The 6gγ level of CH⁶⁺ at R = 6 bohr

An electron in ℝ³ has H = −½Δ − 6/r_A − 1/r_B in atomic units, with A and B fixed 6 apart. In ξ = (r_A+r_B)/6 and η = (r_B−r_A)/6, 6gγ has axial angular momentum m = 4, one node in ξ and no node in η. We enclose the 6gγ eigenvalue E.

Bounds are rounded outwards (lower ones down, upper ones up). Gaps and percentages come from the printed numbers, unless stated otherwise.

At R = 0 the level is the 6g state of charge 7, at −49/72. At large R, 6gγ becomes A's n = 6 parabolic state with n₁ = 1, n₂ = 0, at −1/2.

With E = −(1/18)p², 2r_Ar_B(H−E) splits into
X = −∂(ξ²−1)∂ + 16/(ξ²−1) + p²(ξ²−1) − 42ξ on ξ > 1 and Y = −∂(1−η²)∂ + 16/(1−η²) + p²(1−η²) − 30η on |η| < 1.
Let α be X's second eigenvalue, and β Y's lowest. Both grow with p, and they cancel at the p of 6gγ. So any p and λ with α ≥ λ ≥ −β prove E ≥ −(1/18)p², and the reverse inequalities prove the reverse.

For a lower bound take p = 3.33 and λ = −21.5, and put ν = 42/2p = 700/111 and x = 6.66(ξ−1). Expand in Laguerre functions, f = x² e^(−x/2) Σ cₖLₖ⁽⁴⁾(x), whose squared norms go as the binomials C(k+4,4). X is the diagonal 13.32(k+5/2) − ν(ν−1) − 42, plus D†D with D = x d/dx + x/2 − 589/111, minus 53.28/(x+13.32). D†D is a sum of squares that link neighbouring k. The last term is −4 plus more squares, since f²x/(x+13.32) is the minimum of (f−d)² + xd²/13.32 over a second series d with coefficients dₖ. Dropping the squares that reach k ≥ 3 can only lower X + 21.5. It leaves a diagonal tail ≥ 15.2 and this form, exact in the proof and rounded here:
−24.66c₀² − 56.72c₁² + 29.65c₂² + (3.306c₀ + 5c₁)² + 5(2.306c₁ + 6c₂)² + 4(c₀ − d₀)² + 20(c₁ − d₁)² + 60(c₂ − d₂)² + 1.502(d₀ − d₁)² + 9.009(d₁ − d₂)².
Gaussian elimination, here and below on the exact form, gives the pivots 5.50 (d₀), −12.6 (c₀), 30.2 (d₁), 21.3 (c₁), 64.4 (d₂), 21.0 (c₂). Each negative one counts an eigenvalue under λ, and with one negative pivot, α ≥ −21.5.

On series Σ (2l+1)uₗPₗ⁽⁴⁾(η) of associated Legendre functions, Y − 21.5 has the form Σ C(l+4,8)[(2l+1)(l²+l−51.5)uₗ² + 30(l+5)(uₗ−uₗ₊₁)² + 11.0889(l+5)(l+6)(uₗ−uₗ₊₂)²/(2l+3)]. Dropping the squares that reach l ≥ 10 leaves a tail ≥ 58.5 and this symmetric 6×6 band matrix:
l | diagonal | to l+1 | to l+2 | pivot
4 | 77.23 | −270 | −90.73 | 77.2
5 | 1686 | −2700 | −844.5 | 742
6 | 16474 | −14850 | −4391 | 4099
7 | 103022 | −59400 | −16790 | 20503
8 | 429349 | −193050 | – | 120349
9 | 1.151×10⁶ | – | – | 585586
With no negative pivot, β ≥ 21.5 and E ≥ −(1/18)(3.33)² ≥ −0.617.

For an upper bound keep every square, but set the coefficients with k ≥ 3 or l ≥ 10 to zero, which can only raise α and β. At p = 3.3, λ = −21.5 and ν = 70/11, X + 21.5 gives
−25.63c₀² − 62.16c₁² + 11.52c₂² + (3.364c₀ + 5c₁)² + 5(2.364c₁ + 6c₂)² + 15(1.364c₂)² + 4(c₀ − d₀)² + 20(c₁ − d₁)² + 60(c₂ − d₂)² + 1.515(d₀ − d₁)² + 9.091(d₁ − d₂)² + 31.82d₂²,
with pivots 5.52 (d₀), −13.2 (c₀), 30.3 (d₁), 17.0 (c₁), 95.8 (d₂), −27.1 (c₂), so α < −21.5. Y − 21.5 gives Σ C(l+4,8)[(2l+1)(l²+l−51.5)uₗ² + 30(l+5)(uₗ−uₗ₊₁)² + 10.89(l+5)(l+6)(uₗ−uₗ₊₂)²/(2l+3)], which is about −382139 at (u₄, u₅, u₆, u₇, u₈, u₉) = (500, 133, 30, 6, 1, 0). So β < 21.5 and E < −0.605.

Keeping N Laguerre and L Legendre terms, and tuning p, gives these bounds on E. The spreads are the distances between the two bounds on α, and on β, at the true p.
N | L | α spread | β spread | lower | upper | gap/(−E) | time
0 | 0 | – | – | −1.38 | none | – | 6 ms
3 | 2 | 0.4 | 25 | −0.997 | −0.579 | 68% | 8 ms
3 | 4 | 0.4 | 4 | −0.658 | −0.607 | 8.4% | 8 ms
3 | 6 | 0.4 | 0.02 | −0.6130 | −0.6087 | 0.70% | 9 ms
4 | 6 | 0.0005 | 0.02 | −0.61064 | −0.61036 | 0.046% | 8 ms
4 | 8 | 0.0005 | 7×10⁻⁵ | −0.6103792 | −0.6103724 | 0.0011% | 8 ms
5 | 10 | 2×10⁻⁶ | 9×10⁻⁸ | −0.610374813 | −0.610374791 | 3.6×10⁻⁶% | 10 ms
The first row, with no squares, solves 14p + 21/p − 441/p² = 56. With long cuts but one whole group of squares omitted, the bound is −0.886 without 30(1−η) (45% too low), −0.731 without p²(1−η²) (20% too low), −0.717 without D†D (17% too low) and −0.626 without the differences of the dₖ (2.6% too low).

Uncertified, the eigenfunctions of X and Y for 6gγ have ⟨ξ⟩ = 2.167, ⟨ξ²⟩ = 5.284, ⟨η⟩ = 0.459 and ⟨η²⟩ = 0.261. So ⟨1/r_A⟩ = (1/3)(2.167 + 0.459)/(5.284 − 0.261) = 0.174, ⟨1/r_B⟩ = (1/3)(2.167 − 0.459)/(5.284 − 0.261) = 0.113. Their unrounded values give ⟨−½Δ⟩ = 0.548 and, by the virial theorem, dE/dR = 0.010.

Stretching CH⁶⁺ in 6gγ, cuts that reach a gap of 0.01% before rounding give:
R | p | N | L | E
3 | 1.7 | 4 | 5 | [−0.64854, −0.64850]
6 | 3.3 | 4 | 7 | [−0.61040, −0.61037]
10 | 5.4 | 4 | 9 | [−0.57918, −0.57915]
15 | 7.9 | 4 | 11 | [−0.55766, −0.55763]
25 | 13 | 4 | 14 | [−0.53699, −0.53694]
50 | 25 | 4 | 21 | [−0.51932, −0.51930]